# A lower bound that keeps the on-site repulsion, by freezing one spin at a time: 5 electrons in 4 orbitals of CH₃NH···F···SiH₃ with F 1.32 Å from N and 3.86 Å from Si

The reacting complex CH₃NH···F···SiH₃, with F 1.32 Å from N and 3.86 Å from Si, in a straight line. Bond lengths in Å: Si–H10 1.46. We keep 5 electrons in 4 atom-centred combinations of ROHF/6-31G orbitals of the doublet, and freeze the other 38. They are 1 = p(F), 2 = sp(Si→H10), 3 = s(H10), 4 = sp(Si). Only the Coulomb integrals (pp|qq) and the larger exchange integrals (pq|pq) are kept, and the mean field of the others is included in h.

H = Σ h_pq E_pq + ½ Σ (pq|rs) (E_pq E_rs − δ_qr E_ps), where E_pq = a†_p↑ a_q↑ + a†_p↓ a_q↓. It is defined by these rounded integrals, in units of 10 millihartree, with h_pq = h_qp and (pq|rs) = (qp|rs) = (rs|pq). Any others are zero.
h11 = −198, h22 = −127, h33 = −138, h44 = −124, h23 = −29, h24 = −5, h34 = 1
(11|11) = 92, (11|22) = 13, (11|33) = 12, (11|44) = 16, (22|22) = 46, (22|33) = 38, (22|44) = 36, (33|33) = 80, (33|44) = 26, (44|44) = 40
(24|24) = 4

Proved bounds are rounded outwards, gaps and percentages come from the printed bounds, and a number after “at most” is rounded up. Means, estimates and other approximate numbers below are rounded one at a time, so a list of them can miss its exact total in the last digit, and one that shows as zero may just be small.

The aim is to bound the lowest energy E of 5 electrons from below, by an argument whose matrices have only one row for each orbital. Write n1 = E_11, T12 = E_12 + E_21 and so on, and |A|² = A†A.

## A trial state

For an upper bound use a Gutzwiller state ψ. Start from the determinant with these molecular orbitals, given as unnormalized combinations of orbitals 1 to 4:
two electrons in each of (1, 0, 0, 0) and (0, 8, 10, 1)
one up electron in (0, 0, −1, 10)
Expand it in occupations of the original orbitals, and multiply each term by g_p for every doubly occupied p, with g = (1, 1, 0.7, 1).
Summing exactly over its 9 determinants gives, for the occupations and the main hops,
⟨n1⟩ ≈ 2.00, ⟨n2⟩ ≈ 0.96, ⟨n3⟩ ≈ 1.04, ⟨n4⟩ ≈ 1.00, ⟨T23⟩ ≈ 1.96, ⟨T24⟩ ≈ 0.20
The one-electron part of H has the mean −843.119 and the repulsion 282.711, both rounded up, so E ≤ −560.40.

## Dropping the fluctuations

Measure the charges from round values near their means, δn = n − (2, 1, 1, 1), and let W = ½ Σ (pp|qq) δn_p δn_q, summed over all p and q. Each exchange integral contributes ½ (pq|pq)(T_pq² − n_p − n_q) to H. Centre its square in the same way, and let
X = 2(T24 − 0.2)²
Then
H − W − X = −449.08 − 19 n1 − 6 n2 − 10 n3 − 12 n4 − 29 T23 − 4.2 T24 + T34
Call the matrix of this one-electron operator F. Its eigenvalues, rounded down and checked exactly, are −37.26, −19, −12.24 and 21.49. The Coulomb matrix (pp|qq) is positive definite, so dropping W and X and filling the lowest levels gives Onsager's bound, E ≥ −449.08 − 2·37.26 − 2·19 − 12.24 = −573.84.

That is about 13.44 below the upper bound, and ⟨W⟩ in ψ accounts for 10.40 of it, because hopping keeps the charges fluctuating:
⟨δn1²⟩ ≈ 0.00, ⟨δn2²⟩ ≈ 0.41, ⟨δn3²⟩ ≈ 0.41, ⟨δn4²⟩ ≈ 0.01

## How much on-site repulsion can be kept

The next argument can handle on-site terms ½ u_p δn_p², so take as much of them out of W as leaves the rest a sum of squares. Then Σ u_p c_p² can't exceed Σ (pp|qq) c_p c_q for any charges c that add up to zero. The tightest limits from moving one charge between two orbitals, along with the tightest for each orbital, are
u1 + u4 ≤ 100, u2 + u3 ≤ 50, u2 + u4 ≤ 14, u3 + u4 ≤ 68
W is smallest on a pattern of charges near c = (0, 4, −1, −3), which gives the limit 16 u2 + u3 + 9 u4 ≤ 164.
Each unit of u_p gains about ½ ⟨δn_p²⟩, and the estimates here use unrounded values. Equal values can go up to about 5.9, for an estimated gain of 2.5. By this estimate, it is better to spend where the fluctuation is largest for its coefficient in these limits. Within the limits from every possible c, we maximize a weighted sum of the √(u_p + ū), where ū is the limit for equal values. We try weighting by the fluctuations, and then by how fast each u_p raises the next argument's bound, and keep the u with the higher bound. Tuning numerically gives
u = (0, 0, 44, 10), with an estimated gain of 9.1.
With these values, the rest of W is smallest on a pattern of charges near c = (0, 2, −1, −1), which gives the limit 4 u2 + u3 + u4 ≤ 60.
The δn add up to zero, so eliminate δn4 from W′ = W − ½ Σ u_p δn_p² and complete the square in each of the others in turn. The weights are about 45, 1.6 and 1.2, all positive, so W′ ≥ 0, and dropping it leaves a Hubbard model.

## Freezing one spin at a time

Let z_p = n_p − 1 and s_pσ = 2 a†_pσ a_pσ − 1, which is ±1. Then ½ u_p z_p² = Δ_p (1 + s_p↑ s_p↓), with Δ = u/4. Following Langer and Mattis, give half of this interaction to each spin. The up electrons then move in a potential ±Δ_p that the down electrons set:
K↑ = Σ M_pq (a†_p↑ a_q↑ − ½ δ_pq), with M_pq = f_pq + δ_pq Δ_p s_p↓,
and likewise for K↓. Off the diagonal, f = F. On it, f_pp = F_pp − u_p z̄_p − μ − v_p, where z̄ = z − δn is roughly the mean of z, and μ is a chemical potential, which is tuned, and usually puts zero between the filled and empty eigenvalues of f, or near a half-filled one. The terms v_p z_p are held back to cancel ones that the squares will produce, so v is adjusted to match those, both before and after the squares are rounded. Take
Δ = (0, 0, 11, 2.5)
z̄ = (1, 0, 0, 0)
μ = −12
v = (0, 0, −0.4, 0)
Then f has the diagonal (−7, 6, 2.4, 0). The constant gains tr F + Σ Δ + ½ Σ u z̄² + μ Σ z, and becomes −449.08 − 47 + 13.5 − 12 = −494.58. So
H ≥ K↑ + K↓ − 494.58 − 0.4 z3

For two vectors χ and φ, let C = Σ χ_p a_p↑ and B = Σ (Mφ)_p a_p↑. The s_p↓ commute with every a_q↑, so B†B + BB† is just |Mφ|², and the terms with six fermion operators cancel between these two squares:
|wC + B|² + |wC† − B†|² = w² |χ|² + |Mφ|² + w ([C†, B] + [B†, C])
If the χ and φ run over dual bases, the commutators add up to 4K↑. Since s² = 1, |Mφ|² = φ·Qφ + 2 Σ Δ_p φ_p (fφ)_p s_p↓, where Q = f² + Δ². So, dividing by 4w and adding the two spins,
K↑ + K↓ ≥ −Σ (w |χ|² + φ·Qφ/w)/2 − Σ r_p z_p, with r_p = Δ_p Σ φ_p (fφ)_p/w,
where the unlabelled sums run over the basis, and each member has its own w > 0. Call the first sum the cost. The lower triangle of Q, rounded, is
1: 49
2: 0, 895
3: 0, −248, 969
4: 0, −54, 124, 25

## Choosing the basis

The simplest choice makes χ = φ each orbital in turn, with w = √Q_pp. The cost is then about 7.0 + 29.9 + 31.1 + 5.0 = 73.0, which would give about −567.6 if the terms in z still cancelled. That wastes the off-diagonal part of Q. Replacing the basis vector φ⁽ᵏ⁾ by φ⁽ᵏ⁾ − x φ⁽ʲ⁾, and χ⁽ʲ⁾ by χ⁽ʲ⁾ + x χ⁽ᵏ⁾, keeps the bases dual. To second order it is best at x = Q_jk/(w_j (w_j + w_k)), where it gains Q_jk²/(2 w_j w_k (w_j + w_k)). These are the pairs with a Q_jk that is not rounded to zero, or the twelve largest if there are more, worked out from the unrounded Q.

| j, k | x | estimated gain |
| --- | --- | --- |
| 2, 3 | −0.14 | 0.54 |
| 2, 4 | −0.05 | 0.28 |
| 3, 4 | 0.11 | 1.38 |

No basis can bring the cost below the trace of √Q, which is about 70.6. That is reached when Σ w χχᵀ = √Q, so take the χ from completing squares in √Q, which to first order gives the x above. We choose the basis before the last adjustment of v, and so with a Q slightly different from the one shown. The dual vectors φ form a triangular matrix. Round it to one decimal, move entries below its diagonal by 0.1 where that lowers the cost, and drop those that gain almost nothing. The χ are then the exact duals of the φ, and are shown rounded. Each w is near √(φ·Qφ/|χ|²), and each cost (w |χ|² + φ·Qφ/w)/2 is rounded up.

| φ | χ | φ·Qφ | w | cost |
| --- | --- | --- | --- | --- |
| (1, 0, 0, 0) | (1, 0, 0, 0) | 49 | 7 | 7 |
| (0, 1, 0, 0) | (0, 1, −0.1, −0.01) | 895 | 30 | 30.07 |
| (0, 0.1, 1, 0) | (0, 0, 1, 0.1) | 928 | 30 | 30.62 |
| (0, 0, −0.1, 1) | (0, 0, 0, 1) | 9.74 | 3.1 | 3.13 |

They give r ≈ (0.000, 0.000, −0.453, −0.081). Since |z_p| ≤ 1, what is left of Σ (v_p − r_p) z_p is at least −0.14. Hence
E ≥ −494.58 − 7 − 30.07 − 30.62 − 3.13 − 0.14 = −565.54
which closes 62% of the gap between Onsager's bound and the upper bound.

## Where the slack is

The lower bound is at most 5.14 below the upper bound. Evaluating each nonnegative part in ψ shows where that slack lies.

| part | slack |
| --- | --- |
| W′, the repulsion that was dropped | 1.27 |
| X, the exchange squares | 1.99 |
| the squares of the first row | 0.00 |
| the squares of the second row | 0.55 |
| the squares of the third row | 0.62 |
| the squares of the fourth row | 0.55 |
| rounding, and the leftover terms in z | 0.16 |

## Result

So −565.54 ≤ E ≤ −560.40 is proved for this Hamiltonian. The window is 5.14 wide (about 51 millihartree). Diagonalizing in floating point gives E ≈ −560.61, which isn't part of the proof.

# The same method for 5 electrons in 4 orbitals of CH₃NH···F···SiH₃ with F 1.51 Å from N and 2.37 Å from Si

The reacting complex CH₃NH···F···SiH₃, with F 1.51 Å from N and 2.37 Å from Si, in a straight line. Bond lengths in Å: Si–H10 1.46. We keep 5 electrons in 4 atom-centred combinations of ROHF/6-31G orbitals of the doublet, and freeze the other 38. They are 1 = p(F), 2 = sp(Si→H10), 3 = s(H10), 4 = sp(Si). Only the Coulomb integrals (pp|qq) and the larger exchange integrals (pq|pq) are kept, and the mean field of the others is included in h.

H = Σ h_pq E_pq + ½ Σ (pq|rs) (E_pq E_rs − δ_qr E_ps), where E_pq = a†_p↑ a_q↑ + a†_p↓ a_q↓. It is defined by these rounded integrals, in units of 10 millihartree, with h_pq = h_qp and (pq|rs) = (qp|rs) = (rs|pq). Any others are zero.
h11 = −219, h22 = −139, h33 = −147, h44 = −140, h12 = 2, h13 = −1, h23 = −29, h24 = −5, h34 = 1
(11|11) = 91, (11|22) = 21, (11|33) = 16, (11|44) = 28, (22|22) = 46, (22|33) = 38, (22|44) = 35, (33|33) = 80, (33|44) = 26, (44|44) = 38
(24|24) = 4

The aim is to bound the lowest energy E of 5 electrons from below, by an argument whose matrices have only one row for each orbital.

## A trial state

For an upper bound use a Gutzwiller state ψ. Start from the determinant with these molecular orbitals, given as unnormalized combinations of orbitals 1 to 4:
two electrons in each of (50, −1, 1, 0) and (0, 36, 50, 3)
one up electron in (0, 3, −5, 50)
Expand it in occupations of the original orbitals, and multiply each term by g_p for every doubly occupied p, with g = (1, 1, 0.65, 1).
Summing exactly over its 24 determinants gives, for the occupations and the main hops,
⟨n1⟩ ≈ 2.00, ⟨n2⟩ ≈ 0.91, ⟨n3⟩ ≈ 1.10, ⟨n4⟩ ≈ 0.99, ⟨T23⟩ ≈ 1.93, ⟨T24⟩ ≈ 0.22
The one-electron part of H has the mean −922.076 and the repulsion 328.183, both rounded up, so E ≤ −593.89.

## Dropping the fluctuations

Measure the charges from round values near their means, δn = n − (2, 0.9, 1.1, 1), and let W = ½ Σ (pp|qq) δn_p δn_q, summed over all p and q. Each exchange integral contributes ½ (pq|pq)(T_pq² − n_p − n_q) to H. Centre its square in the same way, and let
X = 2(T24 − 0.2)²
Then
H − W − X = −494.83 − 18 n1 − 3.8 n2 − 6.8 n3 − 6.9 n4 + 2 T12 − T13 − 29 T23 − 4.2 T24 + T34
Its eigenvalues, rounded down and checked exactly, are −34.54, −18.09, −7.18 and 24.29. The Coulomb matrix (pp|qq) is positive definite, so dropping W and X and filling the lowest levels gives Onsager's bound, E ≥ −494.83 − 2·34.54 − 2·18.09 − 7.18 = −607.27.

That is about 13.38 below the upper bound, and ⟨W⟩ in ψ accounts for 9.95 of it, because hopping keeps the charges fluctuating:
⟨δn1²⟩ ≈ 0.00, ⟨δn2²⟩ ≈ 0.40, ⟨δn3²⟩ ≈ 0.39, ⟨δn4²⟩ ≈ 0.01

## How much on-site repulsion can be kept

The next argument can handle on-site terms ½ u_p δn_p², so take as much of them out of W as leaves the rest a sum of squares. Then Σ u_p c_p² can't exceed Σ (pp|qq) c_p c_q for any charges c that add up to zero. The tightest limits from moving one charge between two orbitals, along with the tightest for each orbital, are
u1 + u4 ≤ 73, u2 + u3 ≤ 50, u2 + u4 ≤ 14, u3 + u4 ≤ 66
W is smallest on a pattern of charges near c = (1, 5, −1, −5), which gives the limit u1 + 25 u2 + u3 + 25 u4 ≤ 299.
Equal values can go up to about 5.6, for an estimated gain of 2.2. Tuning numerically gives
u = (0, 0, 47, 9), with an estimated gain of 9.3.
With these values, the rest of W is smallest on a pattern of charges near c = (1, 5, −2, −4), which gives the limit u1 + 25 u2 + 4 u3 + 16 u4 ≤ 347.
The δn add up to zero, so eliminate δn4 from W′ = W − ½ Σ u_p δn_p² and complete the square in each of the others in turn. The weights are about 32, 1.2 and 0.68, all positive, so W′ ≥ 0, and dropping it leaves a Hubbard model.

## Freezing one spin at a time

Take
Δ = (0, 0, 11.75, 2.25)
z̄ = (1, −0.1, 0.1, 0)
μ = −7
v = (0, 0, −1.6, 0)
Then f has the diagonal (−11, 3.2, −2.9, 0.1). The constant gains tr F + Σ Δ + ½ Σ u z̄² + μ Σ z, and becomes −494.83 − 35.5 + 14 + 0.235 − 7 = −523.095. So
H ≥ K↑ + K↓ − 523.095 − 1.6 z3

The lower triangle of Q, rounded, is
1: 126
2: 13, 873
3: −44, −15, 989
4: −9, −43, 119, 24

## Choosing the basis

The simplest choice makes χ = φ each orbital in turn, with w = √Q_pp. The cost is then about 11.2 + 29.5 + 31.5 + 4.9 = 77.1, which would give about −600.2 if the terms in z still cancelled. That wastes the off-diagonal part of Q. These are the pairs with a Q_jk that is not rounded to zero, or the twelve largest if there are more, worked out from the unrounded Q.

| j, k | x | estimated gain |
| --- | --- | --- |
| 1, 2 | 0.03 | 0.01 |
| 1, 3 | −0.09 | 0.06 |
| 1, 4 | −0.05 | 0.05 |
| 2, 3 | −0.01 | 0.00 |
| 2, 4 | −0.04 | 0.19 |
| 3, 4 | 0.10 | 1.27 |

No basis can bring the cost below the trace of √Q, which is about 75.1. That is reached when Σ w χχᵀ = √Q, so take the χ from completing squares in √Q, which to first order gives the x above.

| φ | χ | φ·Qφ | w | cost |
| --- | --- | --- | --- | --- |
| (1, 0, 0, 0) | (1, 0, −0.1, −0.01) | 126 | 11 | 11.29 |
| (0, 1, 0, 0) | (0, 1, 0, 0) | 873 | 30 | 29.55 |
| (0.1, 0, 1, 0) | (0, 0, 1, 0.1) | 982 | 31 | 31.5 |
| (0, 0, −0.1, 1) | (0, 0, 0, 1) | 9.8 | 3.1 | 3.14 |

They give r ≈ (0.00, 0.00, −1.63, 0.00). Since |z_p| ≤ 1, what is left of Σ (v_p − r_p) z_p is at least −0.03. Hence
E ≥ −523.095 − 11.29 − 29.55 − 31.5 − 3.14 − 0.03 = −598.605
which closes 65% of the gap between Onsager's bound and the upper bound.

## Where the slack is

The lower bound is at most 4.72 below the upper bound.

| part | slack |
| --- | --- |
| W′, the repulsion that was dropped | 0.68 |
| X, the exchange squares | 1.98 |
| the squares of the first row | 0.04 |
| the squares of the second row | 0.70 |
| the squares of the third row | 0.53 |
| the squares of the fourth row | 0.72 |
| rounding, and the leftover terms in z | 0.06 |
| rounding of the total and of the rows above | 0.01 |

## Result

So, rounding outwards, −598.61 ≤ E ≤ −593.89 is proved for this Hamiltonian. The window is 4.72 wide (about 47 millihartree). Diagonalizing in floating point gives E ≈ −594.01, which isn't part of the proof.

# The same method for H₇⁻ on a triangular lattice with spacing 2.15 Å

H₇⁻, on the sites (0,2), (0,3), (1,0), (1,1), (2,0), (2,1), (2,2) of a triangular lattice (axes at 60°) with spacing 2.15 Å. We keep all 8 electrons, in 7 atom-centred combinations of RHF/6-31G orbitals. They are 1 = s(H1), 2 = s(H2), 3 = s(H3), 4 = s(H4), 5 = s(H5), 6 = s(H6), 7 = s(H7). Only the Coulomb integrals (pp|qq) are kept, and the mean field of the others is included in h.

H = Σ h_pq E_pq + ½ Σ (pq|rs) (E_pq E_rs − δ_qr E_ps), where E_pq = a†_p↑ a_q↑ + a†_p↓ a_q↓. It is defined by these rounded integrals, in units of 5 millihartree, with h_pq = h_qp and (pq|rs) = (qp|rs) = (rs|pq). Any others are zero.
h11 = −306, h22 = −269, h33 = −292, h44 = −352, h55 = −317, h66 = −329, h77 = −275, h12 = −12, h13 = 1, h14 = −12, h15 = 2, h16 = 1, h17 = 1, h23 = −1, h24 = 2, h26 = 1, h27 = −3, h34 = −9, h35 = −11, h36 = 3, h45 = −9, h46 = −11, h47 = 2, h56 = −10, h57 = 2, h67 = −12
(11|11) = 126, (11|22) = 50, (11|33) = 28, (11|44) = 50, (11|55) = 25, (11|66) = 28, (11|77) = 25, (22|22) = 121, (22|33) = 19, (22|44) = 29, (22|55) = 19, (22|66) = 25, (22|77) = 29, (33|33) = 123, (33|44) = 48, (33|55) = 50, (33|66) = 29, (33|77) = 19, (44|44) = 128, (44|55) = 48, (44|66) = 49, (44|77) = 29, (55|55) = 130, (55|66) = 48, (55|77) = 25, (66|66) = 127, (66|77) = 50, (77|77) = 121

The aim is to bound the lowest energy E of 8 electrons from below, by an argument whose matrices have only one row for each orbital.

## A trial state

For an upper bound use a Gutzwiller state ψ. Start from the determinant with these molecular orbitals, given as unnormalized combinations of orbitals 1 to 7:
two electrons in each of (25, −6, −2, 50, 12, 24, −6), (−5, 2, 50, −2, 19, −1, 0), (−8, 5, −2, −4, 4, 26, 50) and (27, 50, 4, −1, −4, −9, 5)
Expand it in occupations of the original orbitals, and multiply each term by g_p for every doubly occupied p, with g = (0.45, 0.25, 0.1, 0.35, 0.6, 0.5, 0.25).
Summing exactly over its 1225 determinants gives, for the occupations and the main hops,
⟨n1⟩ ≈ 1.15, ⟨n2⟩ ≈ 1.20, ⟨n3⟩ ≈ 1.02, ⟨n4⟩ ≈ 1.20, ⟨n5⟩ ≈ 1.06, ⟨n6⟩ ≈ 1.18, ⟨n7⟩ ≈ 1.19, ⟨T12⟩ ≈ 1.06, ⟨T14⟩ ≈ 0.96, ⟨T35⟩ ≈ 0.90, ⟨T46⟩ ≈ 0.84, ⟨T56⟩ ≈ 0.34, ⟨T67⟩ ≈ 1.11
The one-electron part of H has the mean −2514.615 and the repulsion 1074.335, both rounded up, so E ≤ −1440.28.

## Dropping the fluctuations

Measure the charges from round values near their means, δn = n − (1.1, 1.2, 1, 1.2, 1.1, 1.2, 1.2), and let W = ½ Σ (pp|qq) δn_p δn_q, summed over all p and q. Then
H − W = −1518.87 + 8.7 n1 + 10.2 n2 − 6.7 n3 + 21.8 n4 + 6.5 n5 + 21.3 n6 + 13.3 n7 − 12 T12 + T13 − 12 T14 + 2 T15 + T16 + T17 − T23 + 2 T24 + T26 − 3 T27 − 9 T34 − 11 T35 + 3 T36 − 9 T45 − 11 T46 + 2 T47 − 10 T56 + 2 T57 − 12 T67
Its eigenvalues, rounded down and checked exactly, are −18.14, −4.46, 0.71, 9.01, 16.01, 31.14 and 40.81. The Coulomb matrix (pp|qq) is positive definite, so dropping W and filling the lowest levels gives Onsager's bound, E ≥ −1518.87 − 2·18.14 − 2·4.46 + 2·0.71 + 2·9.01 = −1544.63.

That is about 104.35 below the upper bound, and ⟨W⟩ in ψ accounts for 57.23 of it, because hopping keeps the charges fluctuating:
⟨δn1²⟩ ≈ 0.24, ⟨δn2²⟩ ≈ 0.21, ⟨δn3²⟩ ≈ 0.07, ⟨δn4²⟩ ≈ 0.25, ⟨δn5²⟩ ≈ 0.13, ⟨δn6²⟩ ≈ 0.27, ⟨δn7²⟩ ≈ 0.20

## How much on-site repulsion can be kept

The next argument can handle on-site terms ½ u_p δn_p², so take as much of them out of W as leaves the rest a sum of squares. Then Σ u_p c_p² can't exceed Σ (pp|qq) c_p c_q for any charges c that add up to zero. The tightest limits from moving one charge between two orbitals, along with the tightest for each orbital, are
u1 + u2 ≤ 147, u1 + u4 ≤ 154, u3 + u4 ≤ 155, u3 + u5 ≤ 153, u4 + u6 ≤ 157, u6 + u7 ≤ 148
W is smallest on a pattern of charges near c = (−2, 1, −1, 2, 1, −2, 1), which gives the limit 4 u1 + u2 + u3 + 4 u4 + u5 + 4 u6 + u7 ≤ 989.
Equal values can go up to about 61.1, for an estimated gain of 41.6. Tuning numerically gives
u = (56, 72, 52, 62, 72, 54, 74), with an estimated gain of 43.0.
With these values, the rest of W is smallest on a pattern of charges near c = (−1, 2, 1, 0, −2, 3, −3), which gives the limit u1 + 4 u2 + u3 + 4 u5 + 9 u6 + 9 u7 ≤ 1871.
The δn add up to zero, so eliminate δn7 from W′ = W − ½ Σ u_p δn_p² and complete the square in each of the others in turn. The weights are about 34, 5.2, 33, 4.4, 5.8 and 1.4, all positive, so W′ ≥ 0, and dropping it leaves a Hubbard model.

## Freezing one spin at a time

Take
Δ = (14, 18, 13, 15.5, 18, 13.5, 18.5)
z̄ = (0.1, 0.2, 0, 0.2, 0.1, 0.2, 0.2)
μ = 11
v = (−2.8, −6.3, −6.1, 0.4, −3.1, 0.4, −5.2)
Then f has the diagonal (−5.1, −8.9, −11.6, −2, −8.6, −0.9, −7.3). The constant gains tr F + Σ Δ + ½ Σ u z̄² + μ Σ z, and becomes −1518.87 + 75.1 + 110.5 + 5.88 + 11 = −1316.39. So
H ≥ K↑ + K↓ − 1316.39 − 2.8 z1 − 6.3 z2 − 6.1 z3 + 0.4 z4 − 3.1 z5 + 0.4 z6 − 5.2 z7

The lower triangle of Q, rounded, is
1: 517
2: 141, 562
3: 84, −7, 517
4: 25, 114, 174, 679
5: 62, −47, 275, 284, 708
6: 85, −11, 172, 61, 139, 559
7: −8, 29, −72, 77, 72, 54, 558

## Choosing the basis

The simplest choice makes χ = φ each orbital in turn, with w = √Q_pp. The cost is then about 22.7 + 23.7 + 22.7 + 26.1 + 26.6 + 23.6 + 23.6 = 169.0, which would give about −1485.4 if the terms in z still cancelled. That wastes the off-diagonal part of Q. These are the pairs with a Q_jk that is not rounded to zero, or the twelve largest if there are more, worked out from the unrounded Q.

| j, k | x | estimated gain |
| --- | --- | --- |
| 1, 2 | 0.13 | 0.40 |
| 1, 3 | 0.08 | 0.15 |
| 1, 6 | 0.08 | 0.14 |
| 2, 4 | 0.10 | 0.21 |
| 3, 4 | 0.16 | 0.53 |
| 3, 5 | 0.25 | 1.27 |
| 3, 6 | 0.16 | 0.59 |
| 3, 7 | −0.07 | 0.10 |
| 4, 5 | 0.21 | 1.11 |
| 4, 7 | 0.06 | 0.10 |
| 5, 6 | 0.10 | 0.31 |
| 5, 7 | 0.05 | 0.08 |

No basis can bring the cost below the trace of √Q, which is about 164.1. That is reached when Σ w χχᵀ = √Q, so take the χ from completing squares in √Q, which to first order gives the x above.

| φ | χ | φ·Qφ | w | cost |
| --- | --- | --- | --- | --- |
| (1, 0, 0, 0, 0, 0, 0) | (1, 0.1, 0.1, 0.03, 0.016, 0.112, −0.004) | 517 | 22 | 23.13 |
| (−0.1, 1, 0, 0, 0, 0, 0) | (0, 1, 0, 0.1, −0.08, −0.01, 0) | 539.2 | 23 | 23.42 |
| (−0.1, 0, 1, 0, 0, 0, 0) | (0, 0, 1, 0.2, 0.24, 0.124, −0.144) | 505 | 21 | 23.93 |
| (0, −0.1, −0.2, 1, 0, 0, 0) | (0, 0, 0, 1, 0.2, 0.02, 0.12) | 613 | 24 | 25.43 |
| (0, 0.1, −0.2, −0.2, 1, 0, 0) | (0, 0, 0, 0, 1, 0.1, 0.11) | 538 | 23 | 23.45 |
| (−0.1, 0, −0.1, 0, −0.1, 1, 0) | (0, 0, 0, 0, 0, 1, 0.1) | 506 | 22 | 22.61 |
| (0, 0, 0.2, −0.1, −0.1, −0.1, 1) | (0, 0, 0, 0, 0, 0, 1) | 513 | 23 | 22.66 |

They give r ≈ (−2.72, −6.34, −6.12, 0.47, −3.13, 0.36, −5.23). Since |z_p| ≤ 1, what is left of Σ (v_p − r_p) z_p is at least −0.31. Hence
E ≥ −1316.39 − 23.13 − 23.42 − 23.93 − 25.43 − 23.45 − 22.61 − 22.66 − 0.31 = −1481.33
which closes 61% of the gap between Onsager's bound and the upper bound.

## Where the slack is

The lower bound is at most 41.05 below the upper bound.

| part | slack |
| --- | --- |
| W′, the repulsion that was dropped | 14.22 |
| the squares of the first row | 2.49 |
| the squares of the second row | 2.88 |
| the squares of the third row | 4.57 |
| the squares of the fourth row | 5.25 |
| the squares of the fifth row | 2.98 |
| the squares of the sixth row | 4.56 |
| the squares of the seventh row | 3.75 |
| rounding, and the leftover terms in z | 0.36 |
| rounding of the total and of the rows above | −0.01 |

## Result

So −1481.33 ≤ E ≤ −1440.28 is proved for this Hamiltonian. The window is 41.05 wide (about 205 millihartree). Diagonalizing in floating point gives E ≈ −1443.29, which isn't part of the proof.